Frustrating spins 1 on a 7-site fragment of the triangular lattice

All 7 sites have spin s = 1. H = Σ J Sᵢ·Sⱼ over 10 bonds:
J = 1 on 1–3, 2–3, 3–4, 3–6, 3–7, 4–5
J = x on 1–2, 2–4, 4–7, 6–7
As x rises from 0, bound the first point x* at which the ground state's total spin changes.

Bounds are rounded outwards (lower ones down, upper ones up), and the intercepts and slopes of the states' lines are rounded up. Percentages come from the printed bounds.

Write H = A + xB. For x ≤ 0, Lieb–Mattis applies to the sublattices {1,2,4,6,7} and {3,5}, of spins 5×1 = 5 and 2×1 = 2, so S = 3. Let E be the lowest energy with S = 3, and F that of the other 7 sectors. Certified diagonalization (<0.1 s) gives, at x = 0:
S | multiplets | energy ≥ | slope ⟨B⟩ ≤
0 | 36 | −4.646 | −2.948
1 | 91 | −5.602 | −1.256
2 | 105 | −6.577 | 1.103
3 | 84 | −7.560 | 3.551
4 | 49 | −6.745 | 3.486
5 | 21 | −5.066 | 3.992
6 | 6 | −0.052 | 3.994
The one sector left out has energy ≥ 5.999.

Split B into solvable pieces, with S(…) summing spins:
  S₂·S(1,4) ≥ −1×(2 + 1) = −3; likewise S₇·S(4,6)
So B ≥ −2×3 = −6. By Weyl, F ≥ −6.745 − 6x while E's state at x = 0 gives E ≤ −7.559 + 3.551x, so x* ≥ 0.814/9.551 ≥ 0.0852.

E and F are concave, so they lie above their chords and below their states' lines ⟨A⟩ + x⟨B⟩. The spin holds while one of E's lines is under F's chords, and has changed once one of F's lines is under E's chords. A coarse scan first finds the spin changed at x = 0.5, so start there.
x = 0.5: E ≥ −6.337 with line −6.543 + 0.414x, and F ≥ −6.651 (S = 1) with line −5.13 − 3.041x.
  −7.559 + 3.551x minus F's chord is −0.814 at 0 and 0.8675 at 0.5, so x* ≥ 0.5×0.814/1.6815 ≥ 0.24.
  −5.13 − 3.041x minus E's chord is 2.43 at 0 and −0.3135 at 0.5, so x* ≤ 0.5×2.43/2.7435 ≤ 0.45.
x = 0.3: E ≥ −6.618 with line −7.336 + 2.396x, and F ≥ −6.409 (S = 2) with line −6.368 − 0.131x.
  [0, 0.3] is safe: at worst, at 0.3, −6.617 < −6.409.
  −7.336 + 2.396x minus F's chord is −0.2082 at 0.3 and 0.513 at 0.5, so x* ≥ 0.3 + 0.2×0.2082/0.7212 ≥ 0.357.
  −5.13 − 3.041x minus E's chord is 0.5757 at 0.3 and −0.3135 at 0.5, so x* ≤ 0.3 + 0.2×0.5757/0.8892 ≤ 0.430.
x = 0.4: E ≥ −6.426 with line −6.988 + 1.408x, and F ≥ −6.452 (S = 2) with line −6.148 − 0.757x.
  −6.988 + 1.408x minus F's chord is −0.1566 at 0.3 and 0.0272 at 0.4, so x* ≥ 0.3 + 0.1×0.1566/0.1838 ≥ 0.3852.
  −6.148 − 0.757x minus E's chord is 0.2429 at 0.3 and −0.0248 at 0.4, so x* ≤ 0.3 + 0.1×0.2429/0.2677 ≤ 0.3908.
x = 0.388: E ≥ −6.4431 with line −7.0395 + 1.5374x, and F ≥ −6.4428 (S = 2) with line −6.1809 − 0.6747x.
  [0.3, 0.388] is safe: at worst, at 0.388, −6.4429 < −6.4428.
  −7.0395 + 1.5374x minus F's chord is −0.0001888 at 0.388 and 0.02746 at 0.4, so x* ≥ 0.388 + 0.012×0.0001888/0.0276488 ≥ 0.3880.
  −6.1809 − 0.6747x minus E's chord is 0.0004164 at 0.388 and −0.02478 at 0.4, so x* ≤ 0.388 + 0.012×0.0004164/0.0251964 ≤ 0.3882.

So 0.3880 ≤ x* ≤ 0.3882. The width is 0.052% of the lower end, and Weyl's bound reached 22% of that end. To first order in x, S = 2 would cross at (−6.577 + 7.56)/(3.551 − 1.103) ≈ 0.402. Classical spins start to cant near 0.276. Further diagonalization finds a ground state with S = 2 at x = 0.389; S = 1 at x = 0.5, 1, 1.5, 2, 3, 5 and 10.